Conserved strings in an Ising model with transverse fields on some sites on two triangles that share a side

Each site has a spin ½ with Pauli matrices X, Y, Z, and a string is a product of these. Find the lowest eigenvalue E₀, and the next, of
  (a) H = −Z₁Z₂ − Z₁Z₃ − 2Z₂Z₃ − Z₂Z₄ − Z₃Z₄ − 4X₂
  (b) H = −Z₁Z₂ + Z₁Z₃ − 2Z₂Z₃ + Z₂Z₄ − Z₃Z₄ − X₂
  (c) H = −2Z₁Z₂ − 2Z₁Z₃ − 2Z₂Z₃ − 2Z₂Z₄ − 2Z₃Z₄ − X₄
  (d) H = −4Z₁Z₂ − 4Z₁Z₃ − 4Z₂Z₃ − 4Z₂Z₄ − 4Z₃Z₄ − X₁

Lower bounds are rounded down. Percentages come from the rounded numbers as printed.

(a) A sum Σ aP of mutually anticommuting strings squares to Σ a², so it is at least −√(Σ a²). Splitting the terms into such groups,
  −4X₂ − 2Z₂Z₃ ≥ −√(16 + 4) = −2√5
  −Z₁Z₂ − Z₁Z₃ − Z₂Z₄ − Z₃Z₄ ≥ −4 (term by term)
and E₀ ≥ −4 − 2√5 ≥ −8.4722.

The independent strings q₁ = Z₁Z₃ and q₂ = Z₁Z₄ commute with each other and with every term, so each can be set to ±1. Since Z₂Z₃ = q₁·Z₁Z₂, Z₂Z₄ = q₂·Z₁Z₂, Z₁Z₃ = q₁, Z₃Z₄ = q₁q₂,
  H = −q₁ − q₁q₂ + (−1 − 2q₁ − q₂)Z₁Z₂ − 4X₂.
Here Z₁Z₂ and X₂ anticommute. In a sector their sum is traceless, and gives a square root with either sign.

Each row is a sector. Its lowest level is the constant, if any, minus the length of each vector of coefficients.
q₁ q₂ | constant | coefficients of Z₁Z₂, X₂ | lowest level
+ + | −2 | (−4, −4) | −2 − 4√2 ≈ −7.657
+ − | 0 | (−2, −4) | −2√5 ≈ −4.472
− + | 2 | (0, −4) | −2
− − | 0 | (2, −4) | −2√5 ≈ −4.472

Each choice of the q's and of the roots' signs holds two states. So E₀ = −2 − 4√2 ≈ −7.6569, with two states. The next level is −2√5, and the gap is 2 + 4√2 − 2√5 ≈ 3.1847. The first bound was 11% too low.

(b) Grouping the terms,
  −X₂ − 2Z₂Z₃ ≥ −√(1 + 4) = −√5
  −Z₁Z₂ + Z₁Z₃ + Z₂Z₄ − Z₃Z₄ ≥ −4 (term by term)
and E₀ ≥ −4 − √5 ≥ −6.2361.

As before,
  H = q₁ − q₁q₂ + (−1 − 2q₁ + q₂)Z₁Z₂ − X₂.

q₁ q₂ | constant | coefficients of Z₁Z₂, X₂ | lowest level
+ + | 0 | (−2, −1) | −√5 ≈ −2.236
+ − | 2 | (−4, −1) | 2 − √17 ≈ −2.123
− + | 0 | (2, −1) | −√5 ≈ −2.236
− − | −2 | (0, −1) | −3

Each choice of the q's and of the roots' signs holds two states. So E₀ = −3, with two states. The next level is −√5, and the gap is 3 − √5 ≈ 0.7639. The first bound was 108% too low.

(c) Grouping the terms,
  −X₄ − 2Z₂Z₄ ≥ −√(1 + 4) = −√5
  −2Z₁Z₂ − 2Z₁Z₃ − 2Z₂Z₃ − 2Z₃Z₄ ≥ −8 (term by term)
and E₀ ≥ −8 − √5 ≥ −10.2361.

The independent strings q₁ = Z₁Z₂ and q₂ = Z₁Z₃ commute with each other and with every term, so each can be set to ±1. Since Z₃Z₄ = q₁q₂·Z₂Z₄, Z₁Z₂ = q₁, Z₁Z₃ = q₂, Z₂Z₃ = q₁q₂,
  H = −2q₁ − 2q₂ − 2q₁q₂ + (−2 − 2q₁q₂)Z₂Z₄ − X₄.
Here Z₂Z₄ and X₄ anticommute. In a sector their sum is traceless, and gives a square root with either sign.

q₁ q₂ | constant | coefficients of Z₂Z₄, X₄ | lowest level
+ + | −6 | (−4, −1) | −6 − √17 ≈ −10.123
+ − | 2 | (0, −1) | 1
− + | 2 | (0, −1) | 1
− − | 2 | (−4, −1) | 2 − √17 ≈ −2.123

Each choice of the q's and of the roots' signs holds two states. So E₀ = −6 − √17 ≈ −10.1231, with two states. The next level is 2 − √17, and the gap is 8. The first bound was 1.1% too low.

(d) Grouping the terms,
  −X₁ − 4Z₁Z₂ ≥ −√(1 + 16) = −√17
  −4Z₁Z₃ − 4Z₂Z₃ − 4Z₂Z₄ − 4Z₃Z₄ ≥ −16 (term by term)
and E₀ ≥ −16 − √17 ≥ −20.1232.

The independent strings q₁ = Z₂Z₃ and q₂ = Z₂Z₄ commute with each other and with every term, so each can be set to ±1. Since Z₁Z₃ = q₁·Z₁Z₂, Z₂Z₃ = q₁, Z₂Z₄ = q₂, Z₃Z₄ = q₁q₂,
  H = −4q₁ − 4q₂ − 4q₁q₂ + (−4 − 4q₁)Z₁Z₂ − X₁.
Here Z₁Z₂ and X₁ anticommute. In a sector their sum is traceless, and gives a square root with either sign.

q₁ q₂ | constant | coefficients of Z₁Z₂, X₁ | lowest level
+ + | −12 | (−8, −1) | −12 − √65 ≈ −20.062
+ − | 4 | (−8, −1) | 4 − √65 ≈ −4.062
− + | 4 | (0, −1) | 3
− − | 4 | (0, −1) | 3

Each choice of the q's and of the roots' signs holds two states. So E₀ = −12 − √65 ≈ −20.0623, with two states. The next level is 4 − √65, and the gap is 16. The first bound was 0.30% too low.